The Neumann gap of a polyomino of 16 squares

· · A · · B ·
· C D E · F G
H I J K L M ·
N · O P · · ·

With ∂ψ/∂n = 0 on the boundary of these 16 unit squares, the continuum −∇² has λ₁ = 0. Bound λ₂. Where is its eigenfunction steepest?

Bounds are rounded outwards (lower ones down, upper ones up). Widths come from the printed bounds.

Let m be the mean of ψ on a square. Over adjacent pairs, Σ(m − m′)² ≤ ∫|∇ψ|², and the variance within the squares is at most ∫|∇ψ|²/π². Adding the variances between and within them gives 1/λ₂ ≤ 1/a + 1/π², where a is the gap of the squares' graph Laplacian.

Dropping CI, DJ and OP leaves a tree. Join every pair of squares by its path. By Cauchy–Schwarz, 16/a is at most the largest total length of the paths through one link.

link | smaller side | sizes | each side's summed distances to it | total length
KL | BFGLM | 5, 11 | 9, 22 | 5×11 + 11×9 + 5×22 = 264
JK | HIJNO | 5, 11 | 7, 24 | 5×11 + 11×7 + 5×24 = 252
LM | BFGM | 4, 12 | 5, 33 | 4×12 + 12×5 + 4×33 = 240
EK | ACDE | 4, 12 | 5, 27 | 4×12 + 12×5 + 4×27 = 216
FM | BFG | 3, 13 | 2, 45 | 3×13 + 13×2 + 3×45 = 200
IJ | HIN | 3, 13 | 3, 36 | 3×13 + 13×3 + 3×36 = 186
DE | ACD | 3, 13 | 2, 39 | 3×13 + 13×2 + 3×39 = 182
HI | HN | 2, 14 | 1, 49 | 2×14 + 14×1 + 2×49 = 140
HN | N | 1, 15 | 0, 63 | 15 + 63 = 78
BF | B | 1, 15 | 0, 59 | 15 + 59 = 74
FG | G | 1, 15 | 0, 59 | 15 + 59 = 74
AD | A | 1, 15 | 0, 53 | 15 + 53 = 68
CD | C | 1, 15 | 0, 53 | 15 + 53 = 68
JO | O | 1, 15 | 0, 41 | 15 + 41 = 56
KP | P | 1, 15 | 0, 35 | 15 + 35 = 50

So a ≥ 2/33 and λ₂ ≥ 0.0602. The full Laplacian has the diagonal (1, 1, 2, 4, 2, 3, 1, 2, 3, 4, 4, 2, 2, 1, 2, 2). With 0.1 taken off it, the pivots are 0.900, 0.900, 1.90, 2.26, 1.46, 1.79, 0.341, 1.90, 1.69, 2.32, 2.32, 1.47, −0.256, 0.118, 0.990, 0.045. Only M's is negative, so a > 0.1 and λ₂ ≥ 0.0989. From above, try a bilinear ψ with these corner values:

  ·   ·  −8  −8   ·  22  22   ·
  ·  −9  −8  −6  −4  20  20  20
−12 −10  −8  −5   0  13  18  21
−13 −12  −7  −4   0  10  14   ·
−13 −13  −5  −4  −3   ·   ·   ·

Summed from A to P, ∫|∇ψ|² = (16 + 24 + 16 + 40 + 120 + 184 + 24 + 28 + 84 + 60 + 124 + 816 + 196 + 4 + 34 + 60)/6 = 305, ∫ψ² = (2032 + 15888 + 2764 + 1660 + 564 + 11428 + 14052 + 4984 + 3120 + 1326 + 244 + 1596 + 6904 + 5854 + 916 + 300)/36 = 6136/3 and ∫ψ = 3/2. Without its mean, ψ gives λ₂ ≤ 0.150. On triangles of diameter h, Crouzeix–Raviart elements with Liu's correction, and conforming linear ones, give these lower and upper bounds:

h | edges | lower | upper | width/upper | time
1 | 110 | 0.112 | 0.151 | 26% | 6 ms
1/2 | 412 | 0.122 | 0.138 | 12% | 10 ms
1/4 | 1592 | 0.1261 | 0.1321 | 4.5% | 30 ms
1/8 | 6256 | 0.1278 | 0.1302 | 1.8% | 0.2 s (also bounding λ₃ to λ₆)

As the last mesh also gives λ₃ ≥ 0.420, the level is simple. An accurate trial state spends these percentages of its kinetic energy in each square, uncertified:

 ·  · <1  ·  ·  1  ·
 ·  1  2  5  · 11  2
 1  4  4 13 37 14  ·
 1  ·  1  3  ·  ·  ·

K, L and M take 64% of it, on 19% of the area.